Which solvable potential comes closest to the tanh-regularized Coulomb potential?

In the continuum in three dimensions, H = −½∇² + V(r) in atomic units, with V(r) = −tanh(0.02r)/r. With n radial nodes, bound the levels (n = 0, ℓ = 3), (n = 1, ℓ = 2), (n = 2, ℓ = 1) and (n = 0, ℓ = 4) by pointwise comparison with solvable potentials. Errors, in brackets, are relative to the binding energy.

Bounds are rounded outwards (lower ones down, upper ones up). Errors and the gap come from the printed numbers.

Let U be V plus the centrifugal term. If U − W ≥ c everywhere, min–max puts each level above c plus W's level, and U − W ≤ c puts it below. Each c is proved in interval arithmetic, for rounded parameters. Only some of the forms tried are listed. On each side the last is the best, leaving aside any that barely improves on a simpler one. Errors are measured from the middle of the node count's interval.

For n = 0, ℓ = 3, U = −tanh(0.02r)/r + 6/r², and a validated node count gives −0.0114734 < E < −0.0114733.
- The Coulomb form, W = ½[s(s − 1)/r² − b/r], has the level ½[−b²/(2n + 2s)²]. With s = 4 and b = 0.651: W = 6/r² − 0.3255/r and U − W ≥ −0.008727, tightest at r ≈ 49. Adding ½[−(0.651/8)²] ≈ −0.003311 gives E ≥ −0.01204 (4.9%).
- The Pöschl–Teller form, W = ½[α²s(s − 1)/sinh²(αr) − α²b(b + 1) sech²(αr)], has the level ½[−α²(b − s − 2n)²] if b > s + 2n. With α = 0.014, s = 3.98 and b = 10.8: W = 0.0011623192/sinh²(0.014r) − 0.01248912 sech²(0.014r) and U − W ≥ −0.0069293, tightest at r ≈ 32. Adding ½[−(0.014·6.82)²] ≈ −0.0045582 gives E ≥ −0.011488 (0.13%).
- From below, the search found no gain from moving s away from 4 in the Coulomb form.
- The oscillator form, W = ½[s(s − 1)/r² + b²r²], has the level ½[b(4n + 2s + 1)]. With s = 4 and b = 0.0016: W = 6/r² + 0.00000128r² and U − W ≤ −0.018419, tightest at r ≈ 53. Adding ½[0.0016·9] ≈ 0.007200 gives E ≤ −0.01121 (2.3%).
- Kratzer, with s = 7.96 and b = 2.45: W = 27.7008/r² − 1.225/r and U − W ≤ 0.000598, tightest at r ≈ 47 and 180. Adding ½[−(2.45/15.92)²] ≈ −0.011842 gives E ≤ −0.01124 (2.0%).
- The trigonometric Rosen–Morse form, W = ½[s(s − 1)α²/sin²(αr) − bα cot(αr)], has the level ½[−b²/(2n + 2s)² + α²(n + s)²] inside a wall at π/α. With α = 0.016, s = 5.55 and b = 0.947: W = 0.00323232/sin²(0.016r) − 0.007576 cot(0.016r) and U − W ≤ −0.0117351, tightest at r ≈ 37 and 64. Adding ½[0.0888² − (0.947/11.1)²] ≈ 0.0003034 gives E ≤ −0.011431 (0.37%).
The gap is 0.50%. This is how far the two best curves lie from U:
r | 28 | 39 | 52 | 67 | 85
probability inside r | 2% | 15% | 50% | 84% | 98%
Pöschl–Teller, below | 0.0000028 | 0.0000023 | 0.0000051 | 0.0000175 | 0.0001058
trigonometric Rosen–Morse, above | 0.0002170 | 0.0000016 | 0.0000187 | 0.0000029 | 0.0001985

For n = 1, ℓ = 2, U = −tanh(0.02r)/r + 3/r², and a validated node count gives −0.0103703 < E < −0.0103702.
- Coulomb, with s = 3 and b = 0.659: W = 3/r² − 0.3295/r and U − W ≥ −0.00865, tightest at r ≈ 49. Adding ½[−(0.659/8)²] ≈ −0.00339 gives E ≥ −0.0121 (17%).
- Pöschl–Teller, with α = 0.014, s = 2.99 and b = 10.9: W = 0.0005831098/sinh²(0.014r) − 0.01271158 sech²(0.014r) and U − W ≥ −0.0069851, tightest at r ≈ 24 and 62. Adding ½[−(0.014·5.91)²] ≈ −0.0034230 gives E ≥ −0.010409 (0.37%).
- Kratzer, with s = 7.42 and b = 2.4: W = 23.8182/r² − 1.2/r and U − W ≤ 0.000483, tightest at r ≈ 45 and 200. Adding ½[−(2.4/16.84)²] ≈ −0.010156 gives E ≤ −0.00967 (6.8%).
- Oscillator, with s = 3 and b = 0.00144: W = 3/r² + 0.0000010368r² and U − W ≤ −0.017621, tightest at r ≈ 62. Adding ½[0.00144·11] ≈ 0.007920 gives E ≤ −0.00970 (6.5%).
- Trigonometric Rosen–Morse, with α = 0.016, s = 4.54 and b = 0.841: W = 0.0020571648/sin²(0.016r) − 0.006728 cot(0.016r) and U − W ≤ −0.011279, tightest at r ≈ 28 and 79. Adding ½[0.08864² − (0.841/11.08)²] ≈ 0.001048 gives E ≤ −0.01023 (1.4%).

For n = 2, ℓ = 1, U = −tanh(0.02r)/r + 1/r², and a validated node count gives −0.0093461 < E < −0.0093460.
- Coulomb, with s = 2 and b = 0.66: W = 1/r² − 0.33/r and U − W ≥ −0.008635, tightest at r ≈ 49. Adding ½[−(0.66/8)²] ≈ −0.003403 gives E ≥ −0.01204 (29%).
- Pöschl–Teller, with α = 0.013, s = 1.97 and b = 12.2: W = 0.00016147105/sinh²(0.013r) − 0.01360788 sech²(0.013r) and U − W ≥ −0.0061105, tightest at r ≈ 21 and 90. Adding ½[−(0.013·6.23)²] ≈ −0.0032797 gives E ≥ −0.009391 (0.48%).
- Kratzer, with s = 7.03 and b = 2.37: W = 21.19545/r² − 1.185/r and U − W ≤ 0.000446, tightest at r ≈ 44 and 210. Adding ½[−(2.37/18.06)²] ≈ −0.008611 gives E ≤ −0.00816 (13%).
- Oscillator, with s = 2 and b = 0.00129: W = 1/r² + 0.00000083205r² and U − W ≤ −0.016723, tightest at r ≈ 71. Adding ½[0.00129·13] ≈ 0.008385 gives E ≤ −0.00833 (11%).
- Trigonometric Rosen–Morse, with α = 0.017, s = 3.41 and b = 0.658: W = 0.00118751545/sin²(0.017r) − 0.005593 cot(0.017r) and U − W ≤ −0.011355, tightest at r ≈ 21 and 89. Adding ½[0.09197² − (0.658/10.82)²] ≈ 0.002380 gives E ≤ −0.00897 (4.0%).

For n = 0, ℓ = 4, U = −tanh(0.02r)/r + 10/r², and a validated node count gives −0.00998666 < E < −0.00998665.
- Coulomb, with s = 5 and b = 0.866: W = 10/r² − 0.433/r and U − W ≥ −0.006692, tightest at r ≈ 57. Adding ½[−(0.866/10)²] ≈ −0.003750 gives E ≥ −0.01045 (4.6%).
- Pöschl–Teller, with α = 0.013, s = 4.9 and b = 11.8: W = 0.001614795/sinh²(0.013r) − 0.01276288 sech²(0.013r) and U − W ≥ −0.0059734, tightest at r ≈ 76. Adding ½[−(0.013·6.9)²] ≈ −0.00402305 gives E ≥ −0.0099965 (0.099%).
- Oscillator, with s = 5 and b = 0.00144: W = 10/r² + 0.0000010368r² and U − W ≤ −0.017621, tightest at r ≈ 62. Adding ½[0.00144·11] ≈ 0.007920 gives E ≤ −0.00970 (2.9%).
- Kratzer, with s = 8.79 and b = 2.58: W = 34.23705/r² − 1.29/r and U − W ≤ 0.00089, tightest at r ≈ 54 and 150. Adding ½[−(2.58/17.58)²] ≈ −0.010769 gives E ≤ −0.00987 (1.2%).
- Trigonometric Rosen–Morse, with α = 0.012, s = 6.92 and b = 1.34: W = 0.0029495808/sin²(0.012r) − 0.00804 cot(0.012r) and U − W ≤ −0.0087175, tightest at r ≈ 74. Adding ½[0.08304² − (1.34/13.84)²] ≈ −0.0012393 gives E ≤ −0.009956 (0.31%).

By these comparisons, the step from (n = 0, ℓ = 3) up to (n = 1, ℓ = 2) is between 0.00102 and 0.00126, which proves their order.